Bounds on ground-state correlations in the spinless t–V model on the chain at n = 1/2

Spinless fermions move on an infinite one-dimensional lattice. The bonds are j–(j+1). Each site has two bonds.

  H = Σ_bonds [−t T_ij + V q_i q_j],

with T_ij = c†_i c_j + h.c. and q_i = n_i − ½. Here t = 1 and V = 6. There are n = 1/2 fermions per site, and e is the ground-state energy per site. What can be proved about ⟨q_0 q_1⟩ and ⟨T_01⟩ and about other local means, in any ground state averaged over the translations and point symmetries of H?

Bounds and proved ranges are rounded outwards (lower ends down, upper ends up), and a tiny safety margin can shift even round values. Percentages and ratios come from the printed numbers.

Averaging also over the particle–hole symmetry changes none of the means bounded here. The state's expectation values (moments) have the given density, and obey four more kinds of constraint. Minimizing and maximizing a mean over all symmetric moments that do so is a semidefinite program, whose dual certifies the range.

Positivity: ⟨O†O⟩ ≥ 0 for every O on one bond, and for all linear combinations of the following. Operators are taken from windows: those of radius 0 to 15, counted in bonds, around the sites 0 1 2 3 4 5 6 7 hold 8, 10, 12, 14, …, 36 and 38 sites. The largest supplies c_i. That of radius 6 supplies n_i; c†_i c_j; c_i c_j; q_i c_j; c†_i c_j c_k; q_i c_l. Here a pair i, j is a bond; a triple i, j, k is any three connected sites; l is two bonds from i. Adjoints are included. Positivity is also imposed for all O on the sites 0 1 2 3 4 5. These involve 464 moments and give e ≥ −1.66835.

Energy: a ground state lies below every trial state. Uncorrelated sites, filled at random, have energy 0. A Hartree–Fock state in a doubled cell (densities that differ by up to 0.90 on equivalent sites) gives e ≤ −1.65830. A matrix-product state of bond dimension 16 gives e ≤ −1.66204. So the moments' energy is held below −1.66204.

Stationarity: ⟨[H, O]⟩ = 0 for every number-conserving O. A search among O of low degree gave three independent equations with no new moments, raising the bound to −1.66739.

Stability: the state is a ground state of H − μN for some chemical potential μ, so ⟨O†[H − μN, O]⟩ ≥ 0. This is imposed for linear combinations of one-site operators from the window of radius 6. Particle–hole symmetry allows μ = 0, so they may add or remove particles. For Hermitian O it is the sum rule ⟨[O, [H, O]]⟩ ≥ 0:
  O = q_0 gives 2⟨T_01⟩ ≥ 0.

The table has the proved ranges as constraints are added, and then as some are weakened again.
constraints | ⟨q_0 q_1⟩ | ⟨T_01⟩ | seconds
single bonds and energy | −0.2500 to −0.1452 | 0.162 to 1.000 | <0.1
positivity and energy | −0.2320 to −0.2109 | 0.270 to 0.397 | 5
+ stationarity | −0.2269 to −0.2182 | 0.300 to 0.353 | 5
+ stability | −0.2269 to −0.2182 | 0.300 to 0.353 | 5
no energy ceiling | −0.2321 to −0.0526 | −0.001 to 0.522 | 3
no energy ceiling and no stability | −0.2321 to 0.2500 | −0.428 to 0.522 | 3
For ⟨q_0 q_1⟩, stationarity narrows the range by 59%. With no ceiling it is 21 times as wide, and there stability cuts 63% of the range. For ⟨T_01⟩, stationarity narrows the range by 58%. With no ceiling it is 9.9 times as wide, and there stability cuts 45% of the range.

With all constraints, the proved ranges are these, beside uncertified values.
mean | bonds apart | proved range | best trial state | mean field
⟨T_01⟩ | 1 | 0.300 to 0.353 | 0.315 | 0.301
⟨T_03⟩ | 3 | −0.077 to 0.004 | −0.024 | −0.015
⟨q_0 q_1⟩ | 1 | −0.2269 to −0.2182 | −0.2245 | −0.2262
⟨q_0 q_2⟩ | 2 | 0.187 to 0.205 | 0.200 | 0.203
⟨q_0 q_3⟩ | 3 | −0.205 to −0.183 | −0.199 | −0.204
⟨q_0 q_4⟩ | 4 | 0.177 to 0.205 | 0.197 | 0.204

The energy itself is known to 0.32% of the 1.66204 gained over the uncorrelated sites: −1.66739 ≤ e ≤ −1.66204.